Raising a lower bound a few Pauli strings at a time: one Kr–F σ bond and one lone pair of KrF⁺ at 1.71 Å, with one electron removed

KrF⁺, with its nuclei 1.71 Å apart along z. We keep 4 electrons in 3 localized RHF/def2-TZVP orbitals, and freeze the other 40. Filled in the mean field: 1 = p(Kr), 2 = σ(Kr–F). Empty: 3 = σ*(Kr–F).

Let a_p and b_p remove an up and a down electron from orbital p, and E_pq = a_p†a_q + b_p†b_q. Then H = Σ h_pq E_pq + ½ Σ (pq|rs) (E_pq E_rs − δ_qr E_ps) is defined by these rounded integrals, with h_pq = h_qp and (pq|rs) = (qp|rs) = (rs|pq). Any others are set to zero. That can drop small repulsion integrals. With that and the rounding, this H is only a model of the active space. Energies are in millihartree.
h11 = −2209, h22 = −2729, h33 = −2029, h23 = −40
(11|11) = 533, (11|22) = 393, (11|33) = 398, (22|22) = 701, (22|33) = 589, (33|33) = 548
(12|12) = 15, (13|13) = 21, (23|23) = 186
(11|23) = 86, (22|23) = −115, (33|23) = −89
(12|13) = 17

Here we take one electron away, and keep the same orbitals and geometry.

Number the spin orbitals so that c_p = a_p and c_(p+3) = b_p. The Jordan–Wigner transformation gives each a qubit, with c_j = Z_1⋯Z_(j−1)(X_j + iY_j)/2, so that its occupation is (1 − Z_j)/2. Then H is this sum:
−5252.5 + 584.75 Z1 + 748.5 Z2 + 435.75 Z3 + 584.75 Z4 + 748.5 Z5 + 435.75 Z6 − 32.25 Y2Y3 − 32.25 X2X3 − 32.25 Y5Y6 − 32.25 X5X6 + 94.5 Z1Z2 + 94.25 Z1Z3 + 133.25 Z1Z4 + 98.25 Z1Z5 + 99.5 Z1Z6 + 100.75 Z2Z3 + 98.25 Z2Z4 + 175.25 Z2Z5 + 147.25 Z2Z6 + 99.5 Z3Z4 + 147.25 Z3Z5 + 137 Z3Z6 + 94.5 Z4Z5 + 94.25 Z4Z6 + 100.75 Z5Z6 − 17.25 Z1Y2Y3 − 17.25 Z1X2X3 − 21.5 Z1Y5Y6 − 21.5 Z1X5X6 + 28.75 Z2Y5Y6 + 28.75 Z2X5X6 − 21.5 Y2Y3Z4 + 28.75 Y2Y3Z5 + 22.25 Y2Y3Z6 − 21.5 X2X3Z4 + 28.75 X2X3Z5 + 22.25 X2X3Z6 + 22.25 Z3Y5Y6 + 22.25 Z3X5X6 − 17.25 Z4Y5Y6 − 17.25 Z4X5X6 + 3.75 Y1Y2Y4Y5 + 3.75 Y1Y2X4X5 + 3.75 X1X2Y4Y5 + 3.75 X1X2X4X5 + 46.5 Y2Y3Y5Y6 + 46.5 Y2Y3X5X6 + 46.5 X2X3Y5Y6 + 46.5 X2X3X5X6 + 4.25 Y1Y2Y4Z5Y6 + 4.25 Y1Y2X4Z5X6 + 4.25 Y1Z2Y3Y4Y5 + 4.25 Y1Z2Y3X4X5 + 4.25 X1X2Y4Z5Y6 + 4.25 X1X2X4Z5X6 + 4.25 X1Z2X3Y4Y5 + 4.25 X1Z2X3X4X5 + 5.25 Y1Z2Y3Y4Z5Y6 + 5.25 Y1Z2Y3X4Z5X6 + 5.25 X1Z2X3Y4Z5Y6 + 5.25 X1Z2X3X4Z5X6

E₀ is the lowest energy of this finite-basis H for N↑ = 2 up and N↓ = 1 down electrons. ⟨H⟩ is linear in the moments, the expectation values of Pauli strings. As H is real, we can take the state to be real. Then strings with an odd number of Y's have moment zero, and so do those that change N↑ by an odd number. Minimizing ⟨H⟩ over all values of the moments that meet a chosen set of necessary conditions is a semidefinite program, and gives a lower bound (the moment or sum-of-squares hierarchy, or bootstrap).

The conditions that we impose are:
- Box bounds: every moment is within ±1.
- The square O†O has ⟨O†O⟩ ≥ 0 for every real combination O of the operators in a chosen basis, so that their moment matrix ⟨A†B⟩ is positive semidefinite. The basis can hold 1 and any string that is quadratic in the fermions: a single Z, or X or Y on each of two qubits with Z's between them, times i if it has one Y. The matrix has two blocks: mixed, for those that change N↑ by one, and same-spin, for the others. A moment enters the program when it first appears in H or in a condition, so a larger basis can bring new unknowns. So we test a candidate on the known part of its matrix, leaving out the operators whose products with it are new moments.
- Sum rules: ⟨(2N↑ − 4)P⟩ = ⟨(2N↓ − 2)P⟩ = 0 for every operator P that the basis can hold, where 2N↑ = 3 − Z1 − Z2 − Z3 and 2N↓ = 3 − Z4 − Z5 − Z6.

This H is small enough to diagonalize, so we do that first. To make a trial state, we take the main kets of the exact lowest state, and optimize and round their amplitudes. This trial state, which we don't normalize, gives an upper bound. Its kets give the qubits in order, with Z = 1 on 0 and Z = −1 on 1.
ψ = 50|110010⟩ − 7|101001⟩ + 5|101010⟩ + 3|110001⟩ + 2|011100⟩
Its energy is U ≈ −6235.054. By the gap we mean U minus the lower bound, and by a gain or loss a rise or fall of the lower bound. We also use E₀ to judge our progress and decide when to stop.

We start with these operators in the basis:
Block same-spin: 1, Z1, iY1X2, Y1Y2, iY1Z2X3, Y1Z2Y3, X1X2, iX1Y2, X1Z2X3, iX1Z2Y3, Z2, iY2X3, Y2Y3, X2X3, iX2Y3, Z3
The bound is then −6854.

At each step we look for single operators or small groups that would rule out the current minimizer, and shortlist them, mainly by cheap estimates that use ψ. We try each candidate by solving again, and keep the one that raises the bound most per operator. Those that we show or work through are picked afterwards: the winner, and a sample that favours large gains and violations. Choices are made before rounding, and ties or very near ties are broken arbitrarily. Gains, losses and computed bounds follow from the rounded gaps, so a very small gain or loss shows as zero. Moments, matrix entries, weights and other diagnostics are each rounded from unrounded values, so they can disagree in the last digits, or show as zero when small. Numbers are computed in floating point unless they are called proved. Proved bounds are rounded outwards, and the windows between them come from the printed numbers. By the minimizer we mean the optimal moments, taken near their analytic centre if they aren't unique.

In tables, O combines the new operators, and perhaps some already in the basis, so that its square has a negative average at the minimizer.

Steps 1 and 2, showing only what we keep:
step | gap | add | O | ⟨O†O⟩ | in ψ | gain
1 | 619 | Y5Y6 | Z1 − Y5Y6 + 1 | −3.0 | 1.0 | 163
2 | 456 | X5X6 | Z1 − X5X6 + 1 | −3.0 | 1.0 | 143

The dual solution is a certificate: it writes ⟨H⟩ as the bound plus nonnegative terms, such as weighted squares. A term's slack is its value in ψ, so the slacks add up to the gap and show where the bound, or ψ, falls short. In a tight certificate, an operator's square can therefore have a large weight only if the operator nearly annihilates ψ. A certificate's split into squares isn't unique, so squares that we quote in different places can come from different splits.

Step 3. The gap is 313. We try 22 candidates, and show 7.
(a) The minimizer has ⟨Z2Z4⟩ = 1 (−0.94 in ψ), ⟨Z2⟩ = −0.86 and ⟨Z4⟩ = 1. For O = Z2 − Z4 + 1,
⟨O†O⟩ = 3 − 2⟨Z2Z4⟩ + 2⟨Z2⟩ − 2⟨Z4⟩ = 3.00 − 2.00 − 1.72 − 2.00 = −2.72, against 1.0 in ψ.
Adding Z4 would constrain ⟨Y2Y3Z4⟩, ⟨X2X3Z4⟩, ⟨Z2Z4⟩, ⟨Z3Z4⟩ and 2 more, whose box-bound terms have slack 36 + 36 + 12 + 10 + 15 = 109. It gains 146.
(b) The minimizer has ⟨Z2Z5⟩ = −1 (0.97 in ψ) and ⟨Z5⟩ = −1. For O = Z2 + Z5 + 1,
⟨O†O⟩ = 3 + 2⟨Z2Z5⟩ + 2⟨Z2⟩ + 2⟨Z5⟩ = 3.00 − 2.00 − 1.72 − 2.00 = −2.72, against 1.2 in ψ.
Adding Z5 would constrain ⟨Z3Z5⟩, ⟨Z2Z5⟩, ⟨Y2Y3Z5⟩, ⟨X2X3Z5⟩ and 2 more, whose box-bound terms have slack 19 + 16 + 5 + 5 + 2 = 47. It gains 122.
Gains from other candidates: Y4Z5Y6 and X4Z5X6 → 38; iY5X6 → 87; iY2Z3X4, Y2Z3Y4 and iX2Z3Y4 → 21; iY2Z3Z4X5, Y2Z3Z4Y5 and X2Z3Z4X5 → 51; iY3Z4X5, Y3Z4Y5 and X3Z4X5 → 51.
We keep Z4. To see why Z4 and the constant go together, note that Z4|110010⟩ = |110010⟩. So this ket of ψ is annihilated by Z4 − 1. Its square averages to 0.006 in ψ, against 1.0 for Z4 alone. The new certificate has Z4 in the square of Z4 − 0.96 Z2 − 0.73 Z3 − 0.86 + …, with weight 43.

Step 4. The gap is 166.6. We try 22 candidates, and show 9.
Terms with most slack, taking at most one from each block: the square of Z2 + 0.88 Z3 + 0.87 Y2Y3 + 0.87 X2X3 + … with weight 46 has 18; 5.4(1 − ⟨Z3Z5⟩) has 11.
The off-diagonal moments that lower the minimizer's energy most, relative to ψ, are ⟨Y5Y6⟩ = 1 (0.09 in ψ; coefficient −32.25 in ⟨H⟩, counting every term with this moment), ⟨X5X6⟩ = 1 (0.09 in ψ; coefficient −32.25 in ⟨H⟩), ⟨Z2Y5Y6⟩ = −0.94 (−0.14 in ψ; coefficient 28.75 in ⟨H⟩) and ⟨Z2X5X6⟩ = −0.94 (−0.14 in ψ; coefficient 28.75 in ⟨H⟩).
The minimizer has ⟨Z2Z5⟩ = −1 (0.97 in ψ), ⟨Z2⟩ = −0.94 and ⟨Z5⟩ = −1. For O = Z2 + Z5 + 1,
⟨O†O⟩ = 3 + 2⟨Z2Z5⟩ + 2⟨Z2⟩ + 2⟨Z5⟩ = 3.00 − 2.00 − 1.88 − 2.00 = −2.88, against 1.2 in ψ.
Adding Z5 would constrain ⟨Z3Z5⟩, ⟨Z2Z5⟩, ⟨Z4Z5⟩, ⟨Y2Y3Z5⟩ and 3 more, whose box-bound terms have slack 11 + 9 + 5 + 2 + 4 = 31. It gains 70.2.
Other candidates:
add | O | ⟨O†O⟩ | in ψ | gain
iY4X5, Y4Y5, Y4Z5Y6 | Y1Y2 + X1X2 + 0.9 Y4Y5 + 0.9 Y4Z5Y6 + 0.7 iY4X5 | −7.5 | 0.91 | 60.3
Y4Y5 | Y1Y2 + X1X2 + Y4Y5 | −2.9 | 1.2 | 15.5
Y4Z5Y6, X4Z5X6 | Y1Y2 + X1X2 + Y4Z5Y6 + X4Z5X6 | −7.9 | 0.13 | 38.0
iY5X6 | Y5Y6 − 0.7 iY5X6 − 0.7 | −0.82 | 0.52 | 51.0
iX5Y6 | Y5Y6 + 0.7 iX5Y6 − 0.7 | −0.82 | 0.52 | 51.0
Z6 | Z2 − Z6 + 1 | −2.9 | 1.2 | 70.2
iY3Z4Z5X6, Y3Z4Z5Y6, X3Z4Z5X6 | iY3Z4Z5X6 − Y3Z4Z5Y6 + X3Z4Z5X6 | −2.9 | 1.2 | 34.4
iY3Z4Z5X6, X3Z4Z5X6, iX3Z4Z5Y6 | iY3Z4Z5X6 + X3Z4Z5X6 + iX3Z4Z5Y6 | −2.9 | 1.2 | 34.4
We keep Z5. Note that Z5|110010⟩ = −|110010⟩. So this ket of ψ is annihilated by Z5 + 1. Its square averages to 0.10 in ψ, against 1.0 for Z5 alone. The new certificate has Z5 in the square of Z5 + 0.47 Z4 + 0.1 Z2 + 0.58 + …, with weight 151.

Step 5. The gap is 96.4. We try 22 candidates, and show 12.
(a) The minimizer has ⟨Y1Y2Y4Z5Y6⟩ = −1 (−0.01 in ψ; coefficient 4.25 in ⟨H⟩), ⟨Y1Y2X4Z5X6⟩ = −1 (−0.01 in ψ; coefficient 4.25 in ⟨H⟩), ⟨X1X2Y4Z5Y6⟩ = −1 (−0.01 in ψ; coefficient 4.25 in ⟨H⟩), ⟨Z1Z2⟩ = 0.83, ⟨Z4Z6⟩ = 0.99 and ⟨X1X2X4Z5X6⟩ = −1. For O = Y1Y2 + X1X2 + Y4Z5Y6 + X4Z5X6,
⟨O†O⟩ = 4 − 2⟨Z1Z2⟩ + 2⟨Y1Y2Y4Z5Y6⟩ + 2⟨Y1Y2X4Z5X6⟩ + 2⟨X1X2Y4Z5Y6⟩ + 2⟨X1X2X4Z5X6⟩ − 2⟨Z4Z6⟩ = 4.00 (diagonal) − 11.64 (cross terms) = −7.64, against 0.13 in ψ.
Adding Y4Z5Y6 and X4Z5X6 would bring in 4 new moments, and constrain ⟨Y1Z2Y3Y4Z5Y6⟩, ⟨Y1Z2Y3X4Z5X6⟩, ⟨X1Z2X3Y4Z5Y6⟩, ⟨X1Z2X3X4Z5X6⟩ and 4 more, whose box-bound terms have slack 5 + 5 + 5 + 5 + 17 = 37. They gain 38.0, and separately they gain 17.8 and 17.8.
(b) The minimizer has ⟨Y2Y3Y5Y6⟩ = −0.51 (−0.26 in ψ; coefficient 46.5 in ⟨H⟩) and ⟨Z6⟩ = 1.00. For O = Y5Y6 − 0.9 iY5X6 + 0.5 Y2Y3,
⟨O†O⟩ = 2.06 − 1.8⟨Z6⟩ + ⟨Y2Y3Y5Y6⟩ = 2.06 − 1.80 − 0.51 = −0.25, against 0.082 in ψ.
Adding iY5X6 would bring in 6 new moments. It gains 24.1.
Gains from other candidates: Y4Y5 → 15.2; Y4Y5, Y4Z5Y6 and X4Z5X6 → 53.0; Y4Z5Y6 → 17.8; X4X5 → 15.2; X4Z5X6 → 17.8; iX5Y6 → 24.1; iY1Z2Z3X4, Y1Z2Z3Y4 and X3Z4Z5X6 → 4.9; iY1Z2Z3X4, Y1Z2Z3Y4 and iX3Z4Z5Y6 → 4.9; Y1Z2Z3Y4, X3Z4Z5X6 and iX3Z4Z5Y6 → 4.7; iY1Z2Z3Z4Z5X6, X3X4 and iX3Y4 → 4.9.
We keep iY5X6. Note that iY5X6|110010⟩ = Y5Y6|110010⟩. So this ket of ψ is annihilated by iY5X6 − Y5Y6. Its square averages to 0.090 in ψ, against 1.0 for iY5X6 alone. The new certificate has iY5X6 in the square of iY5X6 − 0.79 Y5Y6 − 0.26 Z3 − 0.26 X5X6 + …, with weight 136.

Step 6. The gap is 72.3. We try 22 candidates, and show 11.
(a) The minimizer has ⟨Y1Z2Y3Y4Z5Y6⟩ = −1 (0.00 in ψ; coefficient 5.25 in ⟨H⟩) and ⟨Z4⟩ = 1. For O = iY1Z2Z3X4 − 0.7 Y1Z2Z3Y4 + 0.7 iX3Z4Z5Y6,
⟨O†O⟩ = 1.98 − 1.4⟨Z4⟩ + 1.4⟨Y1Z2Y3Y4Z5Y6⟩ = 1.98 − 1.40 − 1.40 = −0.82, against 0.58 in ψ.
Adding iY1Z2Z3X4, Y1Z2Z3Y4 and iX3Z4Z5Y6 would constrain ⟨Y1Z2Y3Y4Z5Y6⟩ and ⟨Z4⟩, whose box-bound terms have slack 5 + 0 = 5. They gain 5.2.
(b) The minimizer has ⟨Y1Y2Y4Z5Y6⟩ = −1 (−0.01 in ψ; coefficient 4.25 in ⟨H⟩), ⟨Y1Y2X4Z5X6⟩ = −1 (−0.01 in ψ; coefficient 4.25 in ⟨H⟩), ⟨X1X2Y4Z5Y6⟩ = −1 (−0.01 in ψ; coefficient 4.25 in ⟨H⟩), ⟨Z1Z2⟩ = 0.93, ⟨Z4Z6⟩ = 0.94 and ⟨X1X2X4Z5X6⟩ = −1. For O = Y1Y2 + X1X2 + Y4Z5Y6 + X4Z5X6,
⟨O†O⟩ = 4 − 2⟨Z1Z2⟩ + 2⟨Y1Y2Y4Z5Y6⟩ + 2⟨Y1Y2X4Z5X6⟩ + 2⟨X1X2Y4Z5Y6⟩ + 2⟨X1X2X4Z5X6⟩ − 2⟨Z4Z6⟩ = 4.00 (diagonal) − 11.74 (cross terms) = −7.74, against 0.13 in ψ.
Adding Y4Z5Y6 and X4Z5X6 would bring in 4 new moments, and constrain ⟨Y1Z2Y3Y4Z5Y6⟩, ⟨Y1Z2Y3X4Z5X6⟩, ⟨X1Z2X3Y4Z5Y6⟩, ⟨X1Z2X3X4Z5X6⟩ and 4 more, whose box-bound terms have slack 5 + 5 + 5 + 5 + 17 = 37. They gain 37.9, and separately they gain 18.4 and 18.4.
Gains from other candidates: Y4Y5, Y4Z5Y6 and X4Z5X6 → 53.4; Y4Y5 and X4Z5X6 → 33.9; Y4Z5Y6 → 18.4; Y4Z5Y6, X4X5 and X4Z5X6 → 53.4; X4Z5X6 → 18.4; iY1Z2Z3X4, X1Z2Z3X4 and iX3Z4Z5Y6 → 5.2; Y1Z2Z3Y4, X2Z3Z4X5 and X3Z4Z5X6 → 3.6; iY1Z2Z3Z4Z5X6, X3X4 and iX3Y4 → 5.2; Y1Z2Z3Z4Z5Y6, X3X4 and iX3Y4 → 5.2.
We keep Y4Z5Y6 and X4Z5X6.

Step 7. The gap is 34.4. We try 23 candidates.
Terms with most slack: 4.3(1 + ⟨Y1Z2Y3Y4Y5⟩) has 3.9; 4.3(1 + ⟨Y1Z2Y3X4X5⟩) has 3.9.
Off the diagonal, the energy is lowered most by ⟨Y1Z2Y3Y4Y5⟩ = −1 (−0.08 in ψ; coefficient 4.25 in ⟨H⟩), ⟨Y1Z2Y3X4X5⟩ = −1 (−0.08 in ψ; coefficient 4.25 in ⟨H⟩), ⟨X1Z2X3Y4Y5⟩ = −1 (−0.08 in ψ; coefficient 4.25 in ⟨H⟩) and ⟨X1Z2X3X4X5⟩ = −1 (−0.08 in ψ; coefficient 4.25 in ⟨H⟩).
As a check, we then solve for each operator not yet in block same-spin, with these gains: iY4X5 → 0.0; Y4Y5 → 15.5; iY4Z5X6 → 0.0; X4X5 → 15.5; iX4Y5 → 0.0; iX4Z5Y6 → 0.0; iX5Y6 → 0.0; Z6 → 0.0.
The best of these is also the best of our candidates. We keep Y4Y5.

Step 8. The gap is 18.89. We try 23 candidates, and show 7.
(a) The minimizer has ⟨Y1Z2Y3X4X5⟩ = −1 (−0.08 in ψ; coefficient 4.25 in ⟨H⟩) and ⟨Z4⟩ = 1.00. For O = iX3Y4 + 0.7 iY1Z2Z3Z4X5 + 0.7 X3X4,
⟨O†O⟩ = 1.98 + 1.4⟨Y1Z2Y3X4X5⟩ − 1.4⟨Z4⟩ = 1.98 − 1.40 − 1.40 = −0.82, against 0.48 in ψ.
Adding iY1Z2Z3Z4X5, X3X4 and iX3Y4 would constrain ⟨Y1Z2Y3X4X5⟩, whose box-bound term has slack 3.9. They gain 4.02.
(b) The minimizer has ⟨Y1Y2X4X5⟩ = −1 (0.01 in ψ; coefficient 3.75 in ⟨H⟩), ⟨X1X2X4X5⟩ = −1 (0.01 in ψ; coefficient 3.75 in ⟨H⟩) and ⟨Z1Z2⟩ = 0.93. For O = Y1Y2 + X1X2 + X4X5,
⟨O†O⟩ = 3 − 2⟨Z1Z2⟩ + 2⟨Y1Y2X4X5⟩ + 2⟨X1X2X4X5⟩ = 3.00 − 1.86 − 2.00 − 2.00 = −2.86, against 1.2 in ψ.
Adding X4X5 would bring in the new moments ⟨Y2Y3X4X5⟩ and ⟨X2X3X4X5⟩, and constrain ⟨Y1Z2Y3X4X5⟩, ⟨X1Z2X3X4X5⟩, ⟨Y1Y2X4X5⟩ and ⟨X1X2X4X5⟩, whose box-bound terms have slack 3.9 + 3.9 + 3.8 + 3.8 = 15.4. It gains 14.82.
Gains from other candidates: iY1Z2Z3X4, Y1Z2Z3Y4 and X3Z4X5 → 4.02; Y1Z2Z3Y4, X3Z4X5 and iX3Z4Y5 → 2.83; iY1Z2Z3Z4X5, X1Z2Z3Z4X5 and Y3Y4 → 3.83; X1Z2Z3X4, iX1Z2Z3Y4 and iY2Z3Z4X5 → 3.55; X1Z2Z3Z4X5, iY3X4 and Y3Y4 → 4.02.
We keep X4X5.

If a square averages to −v at the minimizer, forcing it up to zero should raise the bound by about kv²/2, where k is its stiffness. A new operator often gains more than that, since it allows other squares too. One extra solve gives the stiffness of every square: 1/k = gᵀ(∇²Φ)⁻¹g, where g is the gradient of that average with respect to the independent moments, and Φ = −μ Σ log det is the interior-point solver's barrier, summed over the blocks and scalar inequalities, at the central path's point with μ = gap/200. These estimates can be a poor guide, so we leave them out at steps where box bounds account for much of the gap, and out of a step's table, or its set of worked examples, if that has an estimate far above the gap.

Step 9. The gap is 4.07. We try 19 candidates, and show 7.
Terms with most slack: the square of Z2 + 0.93 iY5X6 + 0.82 Z5 + 1.59 + … with weight 10 has 2.8.
(a) The minimizer has ⟨X1X2X4X5⟩ = −0.095 (0.01 in ψ; coefficient 3.75 in ⟨H⟩) and ⟨Z4⟩ = 0.9976. For O = iY2Z3X4 − Y2Z3Y4 + 0.1 X1Z2Z3Z4X5,
⟨O†O⟩ = 2.01 − 2⟨Z4⟩ + 0.2⟨X1X2X4X5⟩ = 2.0100 − 1.9952 − 0.0190 = −0.0042, against 0.018 in ψ.
Adding X1Z2Z3Z4X5, iY2Z3X4 and Y2Z3Y4 would give the enlarged matrix the lowest eigenvalue −0.0022, whose eigenvector's square has stiffness 6200, which suggests a gain of 0.02. They gain 0.01.
(b) The minimizer has ⟨Y1Y2X4X5⟩ = −0.10 (0.01 in ψ; coefficient 3.75 in ⟨H⟩) and ⟨Z1Z2⟩ = 0.92. For O = X4X5 + 0.9 iY4X5 + 0.7 Y1Y2 + 0.7 X1X2,
⟨O†O⟩ = 2.79 − 1.8⟨Z4⟩ + 1.4⟨Y1Y2X4X5⟩ + 1.4⟨X1X2X4X5⟩ − 0.98⟨Z1Z2⟩ = 2.790 − 1.796 − 0.140 − 0.133 − 0.902 = −0.181, against 0.10 in ψ.
Adding iY4X5 would bring in 6 new moments, and give eigenvalue −0.093 and stiffness 83, so we expect 0.36. It gains 0.79.
Gains from other candidates: iX4Y5 → 0.79; iY1Z2Z3X4, Y1Z2Z3Y4 and X2Z3Z4X5 → 0.01; iY1Z2Z3Z4X5, X2Z3X4 and iX2Z3Y4 → 0.01; Y1Z2Z3Z4Y5, X2Z3X4 and iX2Z3Y4 → 0.01; iX1Z2Z3Z4Y5, iY2Z3X4 and Y2Z3Y4 → 0.01.
We keep iY4X5. Note that iY4X5|110010⟩ = −X4X5|110010⟩. So this ket of ψ is annihilated by iY4X5 + X4X5. Its square averages to 0.006 in ψ, against 1.0 for iY4X5 alone. The new certificate has iY4X5 in the square of iY4X5 + 0.98 X4X5 + 0.05 Y1Y2 + 0.05 X1X2 + …, with weight 53.

Step 10. The gap is 3.28. We try 5 candidates.
Off the diagonal, the energy is lowered most by ⟨Y2Y3X5X6⟩ = −0.285 (−0.259 in ψ; coefficient 46.5 in ⟨H⟩), ⟨X2X3X5X6⟩ = −0.285 (−0.259 in ψ; coefficient 46.5 in ⟨H⟩), ⟨Y2Y3Y5Y6⟩ = −0.283 (−0.259 in ψ; coefficient 46.5 in ⟨H⟩) and ⟨X2X3Y5Y6⟩ = −0.283 (−0.259 in ψ; coefficient 46.5 in ⟨H⟩).
Gains from some candidates: iY4Z5X6 → 0.02; iY4Z5X6, iX4Y5 and iX4Z5Y6 → 0.10; iX4Y5 → 0.07; iX4Z5Y6 → 0.00; iX5Y6 → 0.09.
A larger group can help where its members can't. So when progress is slow, we may also add many of a block's operators at once, and repeatedly drop those that the certificate needs least. Of the groups along the way that are small enough for one step (never over 14) and keep over 15% of the gain that the pruning starts with, we take the one that gains most per operator. Blocks that lack fewer than four operators are left out. A dash means that the operators added gain too little to be worth pruning, or that pruning left no such group.
block | missing operators | gain from all | group left by pruning | its gain | per operator
same-spin | 5 | 0.18 | – | – | –
mixed | 36 | 3.21 | iY3Z4X5, Y3Z4Y5, X3Z4X5, iX3Z4Y5 | 1.06 | 0.27
We keep iY3Z4X5, Y3Z4Y5, X3Z4X5 and iX3Z4Y5.

Step 11. The gap is 2.216. We try 24 candidates, and show 6.
Terms with most slack: the square of iY3Z4X5 + Y3Z4Y5 + X3Z4X5 − iX3Z4Y5 with weight 4.2 has 1.4; the square of Y2Y3 + X2X3 − 0.85 iY2X3 + 0.85 iX2Y3 + … with weight 20 has 0.44.
The minimizer has ⟨Z3Z5⟩ = −0.871 (−0.97 in ψ), ⟨Z3⟩ = 0.928, ⟨Z5⟩ = −0.943, ⟨Y2X3Y5X6⟩ = 0.298 and ⟨Y2Y3X5X6⟩ = −0.28. For O = Y3Z4Y5 + 0.6 iY3Z4X5 − 0.5 iX3Z4Y5 − 0.3 iY2Z3Z4Z5X6,
⟨O†O⟩ = 1.7 + 1.2⟨Z5⟩ − ⟨Z3⟩ − 0.6⟨Z3Z5⟩ − 0.36⟨Y2X3Y5X6⟩ + 0.3⟨Y2Y3X5X6⟩ = 1.700 − 1.132 − 0.928 + 0.523 − 0.107 − 0.084 = −0.028, against 0.023 in ψ.
Adding iY2Z3Z4Z5X6 gains 1.585.
Gains from other candidates: iX5Y6 → 0.257; X1Z2Z3X4 → 0.176; Y2Z3Z4Z5Y6 and X2Z3Z4X5 → 0.896; Y2Z3Z4Z5Y6 and X3Z4Z5X6 → 0.714; X2Z3Z4Z5X6 → 1.585.
We keep iY2Z3Z4Z5X6. The new certificate has iY2Z3Z4Z5X6 in the square of iY3Z4X5 + 0.88 Y3Z4Y5 + 0.81 X3Z4X5 − 0.48 iY2Z3Z4Z5X6 + …, with weight 8.8.

Step 12. The gap is 0.631. We try 22 candidates, and show 8.
Terms with most slack: the square of iY3Z4X5 + 0.88 Y3Z4Y5 + 0.81 X3Z4X5 − 0.76 iX3Z4Y5 + … with weight 8.8 has 0.17; the square of iY4X5 + 0.9 X4X5 + 0.39 Y1Z2Y3 + 0.39 X1Z2X3 + … with weight 23 has 0.16.
Off the diagonal, the energy is lowered most by ⟨Y2Y3⟩ = 0.190 (0.177 in ψ; coefficient −32.25 in ⟨H⟩), ⟨X2X3⟩ = 0.190 (0.177 in ψ; coefficient −32.25 in ⟨H⟩) and ⟨Y5Y6⟩ = 0.101 (0.089 in ψ; coefficient −32.25 in ⟨H⟩).
add | lowest eigenvector of the enlarged matrix | eigenvalue −v | eigenvector's square in ψ | k | kv²/2 | gain
iY4Z5X6 | 0.6 iY4Z5X6 + 0.6 X4Z5X6 + 0.4 Y1Y2 + 0.4 X1X2 + … | −0.021 | 0.0087 | 15 | 0.003 | 0.015
iX4Y5 | 0.6 Y4Y5 − 0.6 iX4Y5 + 0.3 Y1Y2 + 0.3 X1X2 + … | −0.014 | 0.0092 | 560 | 0.055 | 0.076
iX5Y6 | 0.7 X5X6 + 0.5 iX5Y6 + 0.3 Z5 + 0.3 Z3 + … | −0.0060 | 0.00064 | 13000 | 0.23 | 0.214
X1Z2Z3X4 | 0.5 iY3Z4X5 + 0.5 Y3Z4Y5 + 0.5 X3Z4X5 − 0.1 X1Z2Z3X4 + … | −0.013 | 0.0025 | 3800 | 0.32 | 0.320
Y2Z3Z4Y5, iY3Z4Z5X6, X3Z4Z5X6 | 0.5 iX3Z4Y5 − 0.5 X3Z4Z5X6 − 0.4 Y3Z4Y5 − 0.4 iY3Z4Z5X6 + … | −0.016 | 0.0039 | 2000 | 0.26 | 0.186
X2Z3Z4X5, Y3Z4Z5Y6, X3Z4Z5X6 | 0.5 Y3Z4Y5 − 0.5 iX3Z4Y5 + 0.4 iY3Z4X5 + 0.3 X3Z4Z5X6 + … | −0.0051 | 0.0050 | 22000 | 0.29 | 0.125
iX2Z3Z4Y5, Y3Z4Z5Y6, X3Z4Z5X6 | 0.5 Y3Z4Y5 − 0.5 iX3Z4Y5 + 0.4 iY3Z4X5 + 0.3 X3Z4Z5X6 + … | −0.0052 | 0.0050 | 23000 | 0.31 | 0.133
iY3Z4Z5X6, iX3Z4Z5Y6 | 0.5 iX3Z4Y5 − 0.5 X3Z4X5 − 0.4 Y3Z4Y5 − 0.3 iY3Z4X5 + … | −0.0032 | 0.0053 | 38000 | 0.19 | 0.090
We keep X1Z2Z3X4.

Step 13. The gap is 0.311. We try 22 candidates, and show 8.
Terms with most slack: the square of iY5X6 − 0.79 Y5Y6 − 0.78 Z2 − 0.73 Z3 + … with weight 64 has 0.11; the square of iY3Z4X5 + 0.85 Y3Z4Y5 + 0.72 X3Z4X5 − 0.62 iX3Z4Y5 + … with weight 15 has 0.027.
The minimizer has ⟨Y1Y2Y4Y5⟩ = −0.0204 (0.008 in ψ; coefficient 3.75 in ⟨H⟩), ⟨X1X2Y4Y5⟩ = −0.0204 (0.008 in ψ; coefficient 3.75 in ⟨H⟩), ⟨Z4⟩ = 0.9953 and ⟨Z1Z2⟩ = 0.935. For O = Y4Y5 − iX4Y5 + 0.3 Y1Y2 + 0.3 X1X2,
⟨O†O⟩ = 2.18 − 2⟨Z4⟩ + 0.6⟨Y1Y2Y4Y5⟩ + 0.6⟨X1X2Y4Y5⟩ − 0.18⟨Z1Z2⟩ = 2.1800 − 1.9906 − 0.0122 − 0.0122 − 0.1683 = −0.0033, against 0.026 in ψ.
Adding iX4Y5 would bring in 6 new moments, and give eigenvalue −0.014 and stiffness 1400, so we expect 0.14. It gains 0.106.
Gains from other candidates: iY4Z5X6 → 0.016; iY4Z5X6, iX4Y5 and iX4Z5Y6 → 0.136; iX5Y6 → 0.095; iY1Z2Z3X4 → 0.004; iY1Z2Z3X4, iY2Z3Z4X5 and iX2Z3Z4Y5 → 0.107; iY1Z2Z3X4, X2Z3Z4X5 and iX2Z3Z4Y5 → 0.073; Y2Z3Z4Y5, iY3Z4Z5X6 and iX3Z4Z5Y6 → 0.056.
We keep iX4Y5.

Step 14. The gap is 0.205. We try 22 candidates, and show 10.
The minimizer has ⟨Y5Y6⟩ = 0.0989 (0.089 in ψ; coefficient −32.25 in ⟨H⟩), ⟨Y2Y3Z5⟩ = −0.2225 (−0.210 in ψ; coefficient 28.75 in ⟨H⟩), ⟨Z6⟩ = 0.95470 and ⟨Y2Y3X5X6⟩ = −0.2549. For O = X5X6 + 0.97 iX5Y6 + 0.3 Y2Y3 + 0.16 Z5,
⟨O†O⟩ = 2.0565 − 1.94⟨Z6⟩ + 0.6⟨Y2Y3X5X6⟩ − 0.3104⟨Y5Y6⟩ + 0.096⟨Y2Y3Z5⟩ = 2.05650 − 1.85212 − 0.15294 − 0.03070 − 0.02136 = −0.00062, against 0.00039 in ψ.
Adding iX5Y6 would bring in 6 new moments, and give eigenvalue −0.0019 and stiffness 37000, so we expect 0.067. It gains 0.069.
Gains from other candidates: iY4Z5X6 → 0.000; iX4Z5Y6 → 0.000; iY2Z3Z4X5, iY3Z4Z5X6 and iX3Z4Z5Y6 → 0.031; iY2Z3Z4X5, X3Z4Z5X6 and iX3Z4Z5Y6 → 0.029; Y2Z3Z4Y5 → 0.003; X2Z3Z4X5, iY3Z4Z5X6 and Y3Z4Z5Y6 → 0.026; iX2Z3Z4Y5, iY3Z4Z5X6 and Y3Z4Z5Y6 → 0.030; iY3Z4Z5X6 and iX3Z4Z5Y6 → 0.031; Y3Z4Z5Y6 → 0.000.
We keep iX5Y6.

With 18 operators added, the bound is −6235.190 and the gap is 0.136. We stop here, because little is left to gain in this way.

Gains from completing one block: same-spin → 0.024; mixed → 0.066.
Putting every allowed operator into the basis would leave a gap of 0.070.

The sum-of-squares certificate for the conditions that we chose, rounded to rational numbers and verified in exact arithmetic, proves E₀ ≥ −6235.191. These are some of its main squares:
weight | operator | slack
580 | X1X2 − iY1X2 − 0.99 iX1Y2 − 0.99 Y1Y2 + … | <0.0001
154 | Y5Y6 − 0.94 iY5X6 + 0.58 X2X3 − 0.44 iY2X3 + … | 0.053
111 | iY2X3 − 0.96 X2X3 − 0.33 Z2 − 0.27 + … | 0.020
45 | Y4Y5 − iX4Y5 + 0.16 Y1Y2 + 0.15 X1Z2X3 + … | 0.026
21 | X1Z2X3 − 0.99 iY1Z2X3 + 0.79 Y1Y2 + 0.72 iX1Y2 + … | 0.001
15 | iY3Z4X5 + 0.85 Y3Z4Y5 + 0.65 X3Z4X5 − 0.55 iX3Z4Y5 + … | 0.021
Note that X1X2|110010⟩ = iY1X2|110010⟩. So this ket of ψ is annihilated by X1X2 − iY1X2. Its square averages to 0.006 in ψ, against 1.0 for X1X2 alone.

With the trial state, we have proved −6235.191 ≤ E₀ ≤ −6235.053, a window of 0.138. Our earlier diagonalization gave E₀ ≈ −6235.124, so the lower bound is off by 0.067 and the upper by 0.071.